Weighted clusters for the spin-1 Heisenberg model on a modulated hyperoctagon lattice, J = (0.3, 1, 0.8)

Spins 1 sit on an infinite hyperoctagon lattice with a periodic pattern of couplings. Its 3D cell has four sites (A1, A2, B1, B2), and B2(0,−1,0) is B2 shifted by (0,−1,0) cells. Each cell's six bonds form three symmetry classes:
class 1, J₁ = 0.3: A1–A2 (making dimers)
class 2, J₂ = 1: B1–B2 (making dimers)
class 3, J₃ = 0.8: A1–B1, A1–B2(0,−1,0), A2–B1(1,0,0), A2–B2(1,0,1) (making chains)
H = Σ J Sᵢ·Sⱼ counts each bond once, with ħ = 1. Bound the ground-state energy per site, e.

Bounds are rounded outwards (lower ones down, upper ones up). Unless stated otherwise, gaps and percentages come from the printed numbers.

Let c₁, c₂, c₃ be the means of ⟨S·S⟩ over each class. Then e = 0.075 c₁ + 0.25 c₂ + 0.8 c₃. Adding angular momenta shows 2c₃ ≥ −3 on a two-arm star (A1, B1, B2(0,−1,0)), c₁ + 2c₃ ≥ −4 on a three-arm star (A1, A2, B1, B2(0,−1,0)) and c₂ + 2c₃ ≥ −4 on a three-arm star (B1, A1, B2, A2(−1,0,0)). Multiplying by 0.075, 0.075 and 0.25 and summing gives e ≥ −1.5250.

Any state bounds e from above. These repeat a unit along the given cell vectors, perhaps with commuting or disjoint gates on top, so that interval arithmetic can evaluate them on the infinite lattice.
optimized unit | repeated by | e ≤
eight unentangled spins | (1,1,0) (1,0,1) (0,1,1) | −1.125 + 10⁻⁶
eight spins with 12 commuting gates exp(−iθSᶻSᶻ), one a bond, in local axes | (1,1,0) (1,0,1) (0,1,1) | −1.3380
one 10-site and one 6-site cluster | (1,2,1) (1,0,1) (1,0,−1) | −1.2974
one 8-site cluster joined by two 3-site and one 2-site gate | (1,1,0) (1,0,1) (0,1,1) | −1.3717

For Anderson's cluster bound, spread one cell's total couplings, 0.3 for c₁, 1 for c₂ and 3.2 for c₃, over the matching terms in a cluster, to make an operator W. Averaged over its symmetry copies, ⟨W⟩ = 4e in the ground state, so e ≥ λ/4 for its lowest eigenvalue λ. The weights can be tuned, and other terms added with weights that cancel over equivalent places, since neither changes that average. These are five of 23 clusters tried with tuned weights, each the best trade-off of bound and simplicity in its size range, except IV, picked as a weaker contrast:
I, a class-3 bond with three of its four neighbours: A1, B1, A2(−1,0,0), A2, B2
II, a class-3 bond with its four neighbours: A1, B1, A2(−1,0,0), A2, B2(0,−1,0), B2
III, A1 with its three neighbours and four further sites: A1, A2, B1, B2(0,−1,0), A2(−1,0,0), A2(−1,−1,−1), B2, B1(0,−1,0)
IV, A1 with its three neighbours and four further sites: A1, A2, B1, B2(0,−1,0), B2, B1(0,−1,0), A2(−1,−1,0), A2(−1,0,−1)
V, A1 with its three neighbours and six further sites: A1, A2, B1, B2(0,−1,0), A2(−1,0,0), A2(−1,−1,−1), B1(1,0,0), B2(1,0,1), B2, B1(0,−1,0)

The table has certified lower bounds on e, with the number of free weights in brackets. The gap is from a row's best bound to the best trial state's energy, relative to that energy's magnitude, 1.3717.
cluster | sites | bonds by class | equal weights | tuned weights | added pair terms | added four-site terms | gap | seconds
I | 5 | 1+1+2 | −1.5170 | −1.5161 (1) | −1.5141 (4) | −1.5141 (5) | 10% | <0.1
II | 6 | 1+1+3 | −1.5420 | −1.5025 (2) | −1.5023 (8) | −1.5023 (10) | 9.5% | 0.1
III | 8 | 1+2+4 | −1.4760 | −1.4587 (1) | −1.4475 (4) | −1.4475 (5) | 5.5% | 0.6
IV | 8 | 1+2+4 | −1.6030 | −1.5413 (1) | −1.5412 (4) | none free | 12% | 0.5
V | 10 | 1+2+6 | −1.4790 | −1.4462 (2) | −1.4318 (10) | not run | 4.4% | 20
On V, tuned weights close 31% of the gap from −1.4790 and added pair terms 13%. The 6 sites of II beat the 8 of IV by 0.0389.

Number the sites of V from 1 to 10. Each row's terms share its weight evenly.
for | terms | equal weight | mean in a ground state of that W | tuned weight
c₁ | 1–2 | 0.3 | −0.880 | 0.3
c₂ | 3–9, 4–10 | 1 | −1.357 | 1
c₃ | 1–3, 1–4 | 16/15 | −1.175 | 1.9
c₃ | 2–7, 2–8 | 16/15 | −1.455 | 0.2
c₃ | 3–5, 4–6 | 16/15 | −1.396 | 1.1
Equal weights let c₃ be −1.455 on 2–7 but −1.175 on the equivalent 1–3. Tuning gives these two terms the weights 0.10 and 0.95, and both means become −1.311 in a mixture of the tuned W's lowest states. For total Sᶻ = 2, 3, 4, 5, 6, W's lowest levels are −5.7857, −5.7857, −5.7857, −5.3854, −4.8662, and no other sector goes below the least of them. With these rounded weights, interval Cholesky factorization proves W ≥ −5.7857, so e ≥ −1.4465. The table's −1.4462 comes from a separate certificate, with the weights tuned to seven decimals.

That optimum still tells apart operators that the lattice makes equivalent. Added terms equalize the sets (a) and (b) in turn, each the best of up to four tried, using two of the eight further free weights.
set | added terms | mean just before its turn | weight
(a) | S·S on 1–9, 1–10 | 0.901 | −0.62
(a) | S·S on 5–9, 6–10 | 1.000 | 0.62
(b) | S·S on 3–4 | 0.824 | −0.08
(b) | S·S on 7–8 | 1.000 | 0.08
The five earlier weights are now 0.3, 1, 1.81, 0.31, 1.08. With this rounding, W ≥ −5.7281, so e ≥ −1.4321, a gain of 0.0144. With unrounded weights, the two steps bring 79% and 21% of the gain. The table's −1.4318 comes from a separate certificate, with all ten free weights tuned to seven decimals.

The best lower bound is the table's entry for V with added pair terms, whose certificate isn't printed. So −1.4318 ≤ e ≤ −1.3717, which is 0.2467 to 0.3068 below the unentangled state's −1.125. Quantum Monte Carlo on 864 sites at temperature 1/20 gives an uncertified −1.3825 ± 0.0003, 82% of the way from the lower bound to the upper.
uncertified mean | optimum of cluster V | best trial state | difference × coefficient in e
c₁ | −1.0141 | −0.8714 | 0.0107
c₂ | −1.2942 | −1.2365 | 0.0144
c₃ | −1.2901 | −1.2466 | 0.0348
The last column adds up to 0.0599, which differs from cluster V's gap of 0.0601 owing to rounding.

Retuning cluster III, without added terms, at other values of J₃ gives these bounds, beside its uncertified means:
J₃ | e ≥ | c₁ | c₂ | c₃
0.2 | −0.7419 | −1.69 | −1.76 | −0.88
0.4 | −0.9536 | −1.41 | −1.52 | −1.17
0.6 | −1.1992 | −1.27 | −1.37 | −1.27
1 | −1.7258 | −1.11 | −1.17 | −1.35
1.2 | −1.9976 | −1.06 | −1.11 | −1.37
1.6 | −2.5499 | −0.98 | −1.00 | −1.39
Used as a trial state at another J₃, the original ground state has energy e + (c₃)(J₃ − 0.8), which can't be below that row's bound. Since e ≤ −1.3717, J₃ = 1.6 gives c₃ ≥ (−2.5499 + 1.3717)/0.8 ≥ −1.473 and J₃ = 0.2 gives c₃ ≤ (−0.7419 + 1.3717)/(−0.6) ≤ −1.049.